15 particles with the Gaussian core exp(−4r²) in a periodic 3D cell

15 identical classical particles lie in a periodic cell of volume 15, which is a cube. They and their images interact by v(r) = exp(−4r²). Enclose e₀, the least value of the energy per particle e.

Bounds, including those on the frustration, are rounded outwards (lower ones down, upper ones up). Gaps come from the printed bounds.

The edges are 2.466, 2.466, 2.466, and the wave exp(2πik·x) with indices (n₁ n₂ n₃) has k² = q/6.082, where q = n₁² + n₂² + n₃². Take Ewald's split v = s + w with s = v and w = 0, as this Gaussian is narrow, and let a hat denote the Fourier transform. Then e = b + ½ Σ s(r) + ½ Σ m ŵ(k). The first sum is over a particle's partners and images, averaged over particles, and the second over k ≠ 0, with m = |Σ exp(2πik·x)|²/225. The constant is b = [ŵ(0) − w(0)]/2 = 0. Both sums are nonnegative, so e₀ ≥ 0.

A Bravais lattice fits if its reciprocal basis has integer indices with determinant ±15. The best found are:
basis | q | first three r (partners) | ½ Σ s | e, at most
(1 −1 −2) (2 −1 1) (0 3 0) | 6, 6, 9 | 0.973 (2), 1.103 (4), 1.163 (4) | 0.04814 | 0.0482
(1 0 2) (2 −1 −1) (0 3 0) | 5, 6, 9 | 0.901 (2), 1.103 (6), 1.424 (4) | 0.0630 | 0.0630
(1 0 2) (1 2 −1) (2 −1 −2) | 5, 6, 9 | 0.885 (2), 1.053 (2), 1.163 (2) | 0.0651 | 0.0651
(1 −1 −2) (1 2 1) (2 −1 2) | 6, 6, 9 | 0.854 (2), 1.163 (2), 1.197 (4) | 0.06794 | 0.0680
The best of 304 numerical descents is lower by 0.0042. A particle's nearest partners average 3.2 at 1.05, 3.2 at 1.09, 1.07 at 1.13, 1.6 at 1.16, 2.4 at 1.23 and 1.6 at 1.31, and its verified energy gives e₀ ≤ 0.0440.

Following Delsarte and Yudin, move a function g(x) = Σ g_k cos(2πk·x)/15 from the first sum to the second. Both stay nonnegative if g lies below s summed over images and g_k ≥ −ŵ(k), and the bound rises by [g₀ − g(0)]/2. Linear programs find g, and Taylor bounds on boxes prove the inequality. Gaps are relative to the 0.0440 between b and the upper bound. The relaxed (dual) optimum can give an unused wave an impossible m ≤ −0.002, and the first with k² < 5.5 is named.
q up to | waves | lower bound | gap | violated | seconds
2 | 18 | 0.0117 | 73% | m(1 1 1) = −0.47 | 0.1
4 | 32 | 0.0346 | 21% | m(2 1 0) = −0.10 | 0.2
6 | 80 | 0.0391 | 11% | m(3 1 1) = −0.14 | 0.2
14 | 250 | 0.0402 | 8.6% | m(4 1 0) = −0.029 | 0.4
22 | 460 | 0.0404 | 8.2% | m(5 1 0) = −0.026 | 0.5
29 | 690 | 0.0404 | 8.2% | m(4 4 1) = −0.034 | 1.3
So 0.0404 ≤ e₀ ≤ 0.0440.

Some waves of the best certificate, with m averaged over those related by symmetry (uncertified; 0 means zero within the solvers' tolerance):
indices | number | q | k | g_k | m, relaxed | m, trial
(1 0 0) | 6 | 1 | 0.405 | 0.135 | 0 | 0.00031
(1 1 0) | 12 | 2 | 0.573 | 0.0675 | 0 | 0.0039
(1 1 1) | 8 | 3 | 0.702 | 0.0306 | 0 | 0.0044
(2 0 0) | 6 | 4 | 0.811 | 0.0130 | 0 | 0.0033
(2 1 0) | 24 | 5 | 0.907 | 0.0023 | 0 | 0.013
(2 1 1) | 24 | 6 | 0.993 | 0 | 0.064 | 0.0051
(2 2 0) | 12 | 8 | 1.147 | 0 | 0.75 | 0.96
(2 2 1) | 24 | 9 | 1.216 | 0 | 0.031 | 0.00037
(3 0 0) | 6 | 9 | 1.216 | 0 | 0.14 | 0.045
(3 1 0) | 24 | 10 | 1.282 | 0 | 0.037 | 0.0064
Over all waves, and from unrounded values, the trial's ½ Σ (ŵ + g_k) m is 84% of the gap, with 45% from (1 1 0), and its pairs' s − g is the rest.

The infinite fcc crystal has e = 0.03898. This cell provably frustrates it, by between 0.0014 and 0.0051 per particle.